Josephson-coupled rotors on a star with three arms

Each site has an angle θᵢ of period 2π, with Lᵢ = −i∂/∂θᵢ and θᵢⱼ = θᵢ − θⱼ. Enclose the lowest eigenvalue E₀ of
  (a) H = L₁² + 2L₂² + 2L₃² + 2L₄² − 40 cos θ₁₂ − 40 cos θ₁₃ − 40 cos θ₁₄
  (b) H = L₁² + L₂² + L₃² + L₄² − 60 cos θ₁₂ − 60 cos θ₁₃ − 60 cos θ₁₄
  (c) H = L₁² + 3L₂² + 3L₃² + 3L₄² − 16 cos θ₁₂ − 16 cos θ₁₃ − 16 cos θ₁₄
  (d) H = L₁² + L₂² + L₃² + L₄² − 20 cos θ₁₂ − 20 cos θ₁₃ − 20 cos θ₁₄

Bounds are rounded outwards (lower ones down, upper ones up). Percentages come from the rounded numbers as printed.

(a) For positive ψ, the least value of Hψ/ψ is a lower bound (Barta). Take ln ψ = 2 cos θ₁₂ + 2 cos θ₁₃ + 2 cos θ₁₄. With aᵢⱼ for its coefficients and sᵢ = Σⱼ aᵢⱼ, Lᵢ²ψ/ψ = Σⱼ aᵢⱼ cos θᵢⱼ − (Σⱼ aᵢⱼ sin θᵢⱼ)², and by Cauchy–Schwarz the square is at most sᵢΣⱼ aᵢⱼ sin²θᵢⱼ. The sites have s = 6, 2, 2, 2. For H = Σ CᵢLᵢ² − Σ Jᵢⱼ cos θᵢⱼ, a bond with cosine c then contributes at least −aᵢⱼ(Cᵢsᵢ + Cⱼsⱼ)(1 − c²) − [Jᵢⱼ − aᵢⱼ(Cᵢ + Cⱼ)]c:
  1–2, 1–3, 1–4: −20(1 − c²) − 34c ≥ −689/20, at c = 17/20
Adding the minima, E₀ ≥ −103.35.

For an upper bound, take cos¹⁰(θ₁₂/2) cos¹⁰(θ₁₃/2) cos¹⁰(θ₁₄/2). These bonds form a tree, so their angles are independent. A power n has ⟨cos θ⟩ = n/(n + 1), and adds n²/(8n − 4) to ⟨L²⟩ at each end. So ⟨H⟩ = 3·(25/19) + 3·(25/19) + 3·(25/19) − 40·(10/11) − 40·(10/11) − 40·(10/11) ≤ −97.2488.

Hence −103.35 ≤ E₀ ≤ −97.2488, a gap of 27% of the trial energy's height above the classical minimum (120 − 97.2488 = 22.7512). Numerically (uncertified) E₀ ≈ −97.8987, so the lower bound has 89% of the slack.

(b) Take ln ψ = (5/2) cos θ₁₂ + (5/2) cos θ₁₃ + (5/2) cos θ₁₄. The sites have s = 15/2, 5/2, 5/2, 5/2. The bonds give
  1–2, 1–3, 1–4: −25(1 − c²) − 55c ≥ −55, at c = 1
Adding the minima, E₀ ≥ −165.

For an upper bound, take cos¹⁴(θ₁₂/2) cos¹⁴(θ₁₃/2) cos¹⁴(θ₁₄/2). So ⟨H⟩ = 2·(49/27) + 2·(49/27) + 2·(49/27) − 60·(14/15) − 60·(14/15) − 60·(14/15) = −1414/9 ≤ −157.1111.

Hence −165 ≤ E₀ ≤ −157.1111, a gap of 34% of the trial energy's height above the classical minimum (180 − 157.1111 = 22.8889). Numerically E₀ ≈ −158.4296, so the lower bound has 83% of the slack.

(c) Take ln ψ = cos θ₁₂ + cos θ₁₃ + cos θ₁₄. The sites have s = 3, 1, 1, 1. The bonds give
  1–2, 1–3, 1–4: −6(1 − c²) − 12c ≥ −12, at c = 1
Adding the minima, E₀ ≥ −36.

For an upper bound, take cos⁴(θ₁₂/2) cos⁴(θ₁₃/2) cos⁴(θ₁₄/2). So ⟨H⟩ = 4·(4/7) + 4·(4/7) + 4·(4/7) − 16·(4/5) − 16·(4/5) − 16·(4/5) = −1104/35 ≤ −31.5428.

Hence −36 ≤ E₀ ≤ −31.5428, a gap of 27% of the trial energy's height above the classical minimum (48 − 31.5428 = 16.4572). Numerically E₀ ≈ −32.0403, so the lower bound has 89% of the slack.

(d) Take ln ψ = (3/2) cos θ₁₂ + (3/2) cos θ₁₃ + (3/2) cos θ₁₄. The sites have s = 9/2, 3/2, 3/2, 3/2. The bonds give
  1–2, 1–3, 1–4: −9(1 − c²) − 17c ≥ −613/36, at c = 17/18
Adding the minima, E₀ ≥ −613/12 ≥ −51.0834.

For an upper bound, take cos⁸(θ₁₂/2) cos⁸(θ₁₃/2) cos⁸(θ₁₄/2). So ⟨H⟩ = 2·(16/15) + 2·(16/15) + 2·(16/15) − 20·(8/9) − 20·(8/9) − 20·(8/9) = −704/15 ≤ −46.9333.

Hence −51.0834 ≤ E₀ ≤ −46.9333, a gap of 32% of the trial energy's height above the classical minimum (60 − 46.9333 = 13.0667). Numerically E₀ ≈ −47.6935, so the lower bound has 82% of the slack.